Stability against breakup of a biexciton with hole masses 12 and 1 and electron masses 12 and 1

Four point charges move in continuous three-dimensional space, with H = Σ pᵢ²/2mᵢ + Σᵢ<ⱼ qᵢqⱼ/rᵢⱼ and ħ = 1. Particles 1 to 4 have charges +1, −1, +1, −1 and masses 12, 12, 1, 1. E is the bottom of the spectrum, at zero total momentum. Labels such as 12 name groups of particles. Is there a bound state, and by how much?

All bounds are rounded outwards (lower ones down, upper ones up). Percentages come from the printed numbers and, except the first trial function's, are rounded down.

By the HVZ theorem the continuum starts at the lowest breakup into two fragments. A trial energy proves binding only against lower bounds on those. A fragment with no attraction counts as 0, and a pair with attraction −g/r and ν = 1/mᵢ + 1/mⱼ has −g²/(2ν). Triples are bounded below by a verified local energy (Barta) or by their pairs. Upper bounds come from Gaussians or from their own breakups. Rounded outwards:
12: g = 1, ν = 1/6, energy −3
14, 23: g = 1, ν = 13/12, energy [−0.461539, −0.461538]
34: g = 1, ν = 2, energy −0.25
123, 124: [−3.005920, −3.000000], not shown to be below its pair 12
134, 234: [−0.462270, −0.461538], not shown to be below its pair 14

The breakups, up to symmetry, are:
fragments | their charges | energy
12 + 34 | 0, 0 | −3.25
123 + 4 | +1, −1 | [−3.005920, −3.000000]
14 + 23 | 0, 0 | [−0.923078, −0.923076]
134 + 2 | +1, −1 | [−0.462270, −0.461538]
13 + 24 | +2, −2 | 0
The lowest is 12 + 34.

A first trial function is exp(−Σ aᵢⱼrᵢⱼ²), with a₁₂ = 10, a₁₄ = a₂₃ = 0.0016, a₃₄ = 0.070 and the rest zero. Its kinetic energy is (3/2)Σaν ≈ (3/2)(10 × 1/6 + 2 × 0.0016 × 13/12 + 0.070 × 2) ≈ 2.72. Each ⟨1/r⟩ is √(8/(πΩ)), where Ω is the pair's resistance in a network of conductances aᵢⱼ: Ω₁₂ = 0.09999, Ω₁₃ = Ω₂₄ = 316.1, Ω₁₄ = Ω₂₃ = 316.1, Ω₃₄ = 14.12. The potential energy is −5.047 + 2 × 0.08975 − 2 × 0.08975 − 0.4247 ≈ −5.47. The total, about −2.75, is 15% short of −3.250000.

Sums of such Gaussians, symmetrized and with every aᵢⱼ locally optimized as a random search adds terms, under a growing cap on their widths, give in ball arithmetic the upper bounds U. Margins are relative, and rounded down.
Gaussians | U | margin below −3.250000 | seconds
1 | −2.7561 | −15.2% | 0.1
3 | −3.1921 | −1.79% | 0.4
8 | −3.2425 | −0.231% | 1.1
20 | −3.249381 | −0.0191% | 2.2
60 | −3.249873 | −0.00391% | 4.5
200 | −3.249951 | −0.00151% | 17

The best U stays 4.9×10⁻⁵ above the fragments' upper bound, with ⟨r₁₄⟩ = 120 in the last trial state. So no binding is found, though these bounds don't exclude it. A separate splitting of H into triples gives E ≥ −3.262, so the binding energy is at most 0.0120.